Random pinning in a harmonic edge-centred honeycomb lattice: the zero-point energy

Atoms of mass 1 on the infinite edge-centred honeycomb lattice (A sites at the corners of hexagons and B sites on their edges) have one displacement x each. An A site (2/5 of all) has 3 neighbours, and a B site has 2 neighbours. A bond costs ½K(x_i − x_j)², with K = 1, and each A site has a tether x². Independently, with probability 1/2, each tether has its stiffness multiplied by 9.
Bound the quantum ground-state energy per atom, e, with ħ = 1.

Bounds and ranges, including those in percent, are rounded outwards (lower ends down, upper ends up). Gaps and other percentages come from the printed bounds.

Let ξ = 1 or 9 be the factor on a tether's stiffness, so that ξ_k = ⟨ξᵏ⟩ = 5, 41, 365, 3281, 29525. With D the force-constant matrix in mass-weighted coordinates, e = ½ tr √D per atom. This is 0.841151 to 0.841152 if every ξ = 1, and 1.332830 to 1.332831 if every ξ = 9. It is jointly concave in the ξ's and, as a trace norm, jointly convex in their square roots. By Jensen's inequality, the uniform crystal with ξ = 5 gives e ≤ 1.1331, and that with ξ = 4 = ⟨√ξ⟩² gives e ≥ 1.0732. Raising one ξ lowers D^(−1/2), and with it the slope of e in any other, so e is also concave in the probability. Two pure domains thus give e ≥ 1/2 × 0.841151 + 1/2 × 1.332830 ≥ 1.0869.

At most μ₀ = 1 mode per atom can have ω > 0. The moments μ_k = tr Dᵏ per atom are sums over closed walks on the atoms. Staying has the weight (3 + 2ξ)/m on A and 2/m on B, and stepping along a bond −K/m. Using one tether j times brings a factor ξ_j:
μ₁ = 2.4 + 0.8ξ₁ = 6.4
μ₂ = 8.4 + 4.8ξ₁ + 1.6ξ₂ = 98
μ₃ = 33.6 + 28.8ξ₁ + 14.4ξ₂ + 3.2ξ₃ = 1936
μ₄ = 142.8 + 163.2ξ₁ + 105.6ξ₂ + 38.4ξ₃ + 6.4ξ₄ = 40302.8
μ₅ = 626.4 + 888ξ₁ + 696ξ₂ + 336ξ₃ + 96ξ₄ + 12.8ξ₅ = 849138.4

Now 2e sums ω over the modes, and μ_k sums ω²ᵏ. By Hölder's inequality, e ≤ ½√(μ₀μ₁) ≤ 1.2650 and e ≥ ½√(μ₁³/μ₂) ≥ 0.8177. Polynomials that are nonnegative for ω ≥ 0 and have no odd power beyond ω, summed over the modes, do better:
(ω − 1.5)²(ω − 4.5)²(ω² + 12ω + 42.75) = ω⁶ − 51.75ω⁴ + 1189.6875ω² − 2916ω + 1947.796875 ≥ 0, so 5832e ≤ 1947.796875μ₀ + 1189.6875μ₁ − 51.75μ₂ + μ₃, or e ≤ 1.1020.
ω(ω − 2)²(ω − 4.5)²(820ω³ + 10660ω² + 48109ω + 79092) = 820ω⁸ − 41066ω⁶ + 689571.25ω⁴ − 5356935ω² + 6406452ω ≥ 0, so 12812904e ≥ 5356935μ₁ − 689571.25μ₂ + 41066μ₃ − 820μ₄, or e ≥ 1.0272.

Such polynomials with n double roots need the moments up to μ_2n, and the best roots are Gauss nodes. The moments are exact, from an expansion in the fluctuations of ξ with the listed number of terms.
n | μ_2n/μ_(2n−1) | terms | e ≥ | e ≤ | gap/upper bound | seconds from n − 1 to n
2 | 20.8 | 20 | 1.032 | 1.102 | 6.4% | 0.002
3 | 21.1 | 42 | 1.0832 | 1.0882 | 0.46% | 0.002
4 | 21.2 | 84 | 1.0843 | 1.0876 | 0.30% | 0.002
5 | 21.2 | 164 | 1.08637 | 1.08729 | 0.085% | 0.003
6 | 21.2 | 305 | 1.087156 | 1.087237 | 0.0075% | 0.005
8 | 21.2 | 987 | 1.087214 | 1.087230 | 0.0015% | 0.007
9 | 21.2 | 1763 | 1.087226 | 1.087230 | 0.00037% | 0.01
In all, 1.087226 ≤ e ≤ 1.087230.

The random mixture lies 0.021% to 0.023% above two pure domains. At other probabilities, with n = 15:
probability | μ₁ | μ₂ | e ≥ | e ≤ | excess over domains
0.1 | 3.84 | 31.44 | 0.890406 | 0.890407 | 0.009% to 0.010%
0.25 | 4.8 | 56.4 | 0.964251 | 0.964252 | 0.018% to 0.019%
0.75 | 8 | 139.6 | 1.210087 | 1.210088 | 0.014% to 0.015%
0.9 | 8.96 | 164.56 | 1.283746 | 1.283747 | 0.006% to 0.007%